A one-dimensional cluster A₃B₃ with contact forces

The real line holds three bosons A of mass 1 and three bosons B of mass 3. H = Σpᵢ²/2mᵢ + Σgᵢⱼδ(xᵢ − xⱼ) over 15 pairs (ħ = 1), where g(AA) = 2, g(AB) = −2 and g(BB) = 1. Is A₃B₃ stable, and where is the bottom E of its spectrum?

Decimal bounds, including those on the margin of stability, are rounded outwards (lower ones down, upper ones up). Percentages come from the printed bounds.

A pair of reduced mass μ has the cusp exp(−κ|x|), with κ = −μg: κ(AA) = −2 × 1/2 = −1, κ(AB) = 2 × 3/4 = 3/2 and κ(BB) = −1 × 3/2 = −3/2. So AB is bound at −½ × 3/2 × 2 = −3/2.

Hall–Post: the internal kinetic energy is the sum of the pairs' relative ones with weights (mᵢ + mⱼ)/12, and each weight divides that pair's energy. Dropping the AA and BB repulsion leaves E ≥ −9 × (3/2)/(1/3) = −81/2 = −40.5000.

Barta: E is at least the least Hψ/ψ of any positive ψ. The product ψ of the 15 cusps cancels every δ, and decays in each gap at the rate a = Σκ of the pairs spanning it. With vᵢ = −∂ᵢ ln ψ/mᵢ, the ten orderings up to reflection have
ordering | a | v | Hψ/ψ = −Σ½mv² | probability, rounded to sum to 1
AAABBB | 5/2, 7, 27/2, 6, 3/2 | −5/2, −9/2, −13/2, 5/2, 3/2, 1/2 | −95/2 | 0.0009
AABABB | 5/2, 7, 5/2, 6, 3/2 | −5/2, −9/2, 3/2, −7/2, 3/2, 1/2 | −53/2 | 0.0048
AABBAB | 5/2, 7, 5/2, 1, 3/2 | −5/2, −9/2, 3/2, 1/2, −1/2, 1/2 | −35/2 | 0.0288
AABBBA | 5/2, 7, 5/2, 1, 5/2 | −5/2, −9/2, 3/2, 1/2, −1/2, 5/2 | −41/2 | 0.0172
ABAABB | 5/2, 1, 5/2, 6, 3/2 | −5/2, 1/2, −3/2, −7/2, 3/2, 1/2 | −29/2 | 0.0335
ABABAB | 5/2, 1, 5/2, 1, 3/2 | −5/2, 1/2, −3/2, 1/2, −1/2, 1/2 | −11/2 | 0.2013
ABABBA | 5/2, 1, 5/2, 1, 5/2 | −5/2, 1/2, −3/2, 1/2, −1/2, 5/2 | −17/2 | 0.1208
ABBAAB | 5/2, 1, 5/2, 1, 3/2 | −5/2, 1/2, −1/2, 3/2, −1/2, 1/2 | −11/2 | 0.2013
BAAABB | 3/2, 1, 5/2, 6, 3/2 | −1/2, 1/2, −3/2, −7/2, 3/2, 1/2 | −23/2 | 0.0559
BAABAB | 3/2, 1, 5/2, 1, 3/2 | −1/2, 1/2, −3/2, 1/2, −1/2, 1/2 | −5/2 | 0.3355
The least value, in AAABBB, proves E ≥ −95/2 = −47.5000. The probabilities go as 1/Πa, and averaging with their unrounded values gives E ≤ −12545/2012 ≤ −6.2350.

The v need not be a gradient. Squaring ∂ᵢ + mᵢvᵢ proves E ≥ −max Σ½mv² whenever the separation speeds of two neighbours, before and after their exchange, add up to at least −2g: −4 for AA, 4 for AB and −2 for BB. The optimum rounds to this, with v reversed and negated in mirror images.
ordering | v | Σ½mv²
AAABBB | 0.01, −1.63, −3.63, 1.38, 0.38, 0 | 10.99015
AABABB | −1.23, −3.23, −0.24, −1.25, 1.57, 0.57 | 11.02525
AABBAB | −1.4, −3.4, 0.45, −0.55, 0.63, 1.48 | 11.00155
AABBBA | −1.04, −3.04, 1.18, 0.18, −0.79, 2.36 | 11.01975
ABAABB | −2.32, −0.98, 0.03, −1.97, 1.69, 0.69 | 11.071
ABABAB | −2.84, −1.02, −0.87, 0.27, 0.61, 1.77 | 10.9666
ABABBA | −2.82, −0.75, −0.97, 1.03, 0.03, 2.87 | 11.00155
ABBAAB | −2.61, −0.13, −1.13, 1.73, −0.27, 1.66 | 11.01305
BAAABB | −1.32, 1.34, −0.66, −2.66, 1.5, 0.5 | 11.017
BAABAB | −1.8, 0.38, −1.62, 0.38, 0.22, 1.74 | 11.0266
In AABBBA, for instance, AA has 2 × (−2) = −4, AB has 4.22 − 0.22 = 4 with ABABBA, BB has 2 × (−1) = −2, BB has 2 × (−0.97) = −1.94 and BA has 3.15 + 0.85 = 4 with AABBAB. Hence E ≥ −11.071.

For an upper bound, let the rate in a gap depend freely on the two groups that it separates: a = 2.5 for A–A₂B₃, 3.5 for B–A₃B₂, 6.1 for A₂–AB₃, 3.3 for AB–A₂B₂, 7 for B₂–A₃B, 10.7 for A₃–B₃ and 4.5 for A₂B–AB₂.
ordering | probability | v | Σ½mv² | contacts Σga
AAABBB | 0.0163 | −2.5, −3.6, −4.6, 37/30, 7/6, 7/6 | 26.55 | 5 + 12.2 − 21.4 + 7 + 3.5 = 6.3
AABABB | 0.0387 | −2.5, −3.6, 8/15, −2.5, 7/6, 7/6 | 17.24 | 5 − 12.2 − 9 − 14 + 3.5 = −26.7
AABBAB | 0.0822 | −2.5, −3.6, 8/15, 0.4, −0.2, 7/6 | 12.33 | 5 − 12.2 + 4.5 − 6.6 − 7 = −16.3
AABBBA | 0.1150 | −2.5, −3.6, 8/15, 0.4, 4/15, 2.5 | 13.50 | 5 − 12.2 + 4.5 + 3.3 − 5 = −4.4
ABAABB | 0.0716 | −2.5, −4/15, −1.2, −2.5, 7/6, 7/6 | 11.16 | −5 − 6.6 + 9 − 14 + 3.5 = −13.1
ABABAB | 0.1519 | −2.5, −4/15, −1.2, 0.4, −0.2, 7/6 | 6.253 | −5 − 6.6 − 9 − 6.6 − 7 = −34.2
ABABBA | 0.2127 | −2.5, −4/15, −1.2, 0.4, 4/15, 2.5 | 7.423 | −5 − 6.6 − 9 + 3.3 − 5 = −22.3
ABBAAB | 0.1519 | −2.5, −4/15, −0.4, 1.2, −0.2, 7/6 | 6.253 | −5 + 3.3 − 9 + 6.6 − 7 = −11.1
BAAABB | 0.0512 | −7/6, 0.2, −1.2, −2.5, 7/6, 7/6 | 9.990 | −7 + 6.6 + 9 − 14 + 3.5 = −1.9
BAABAB | 0.1085 | −7/6, 0.2, −1.2, 0.4, −0.2, 7/6 | 5.083 | −7 + 6.6 − 9 − 6.6 − 7 = −23
The unrounded entries give E ≤ −8.9242, and sums of 3, 8 and 24 such functions, which lack in–out correlation between identical particles, give −8.9562, −9.1055 and −9.1696 (0.84 s).

Against E ≤ −9.1696, relative gaps are 342% for Hall–Post, 418% for Barta and 20% for the unrounded v, whose bound is −11.0113 (20 ms). Dropping the AA repulsion lowers that to −17.472. Dropping the BB repulsion lowers that to −14.479. Uncertified, the optimum's multipliers (and the trial state) give probability 0.165 (0.213) to ABABBA, 0.094 (0.148) to ABBAAB and 0.089 (0.148) to ABABAB, the trial state's three likeliest orderings, while ⟨δ⟩ is 0.64 (0.76) for AA, 1.53 (1.44) for AB and 0.57 (1.03) for BB.

The same bound on the fragments gives thresholds of at least −8.4327 for A + A₂B₃, at least −6.7579 for AB + A₂B₂, at least −6.4942 for B + A₃B₂, at least −5.5830 for A₂B + AB₂, at least −4.7904 for A₂ + AB₃, at least −2.7705 for B₂ + A₃B and 0 for A₃ + B₃. So A₃B₃ is stable, by at least 0.7369, or about 8.0% of |E|.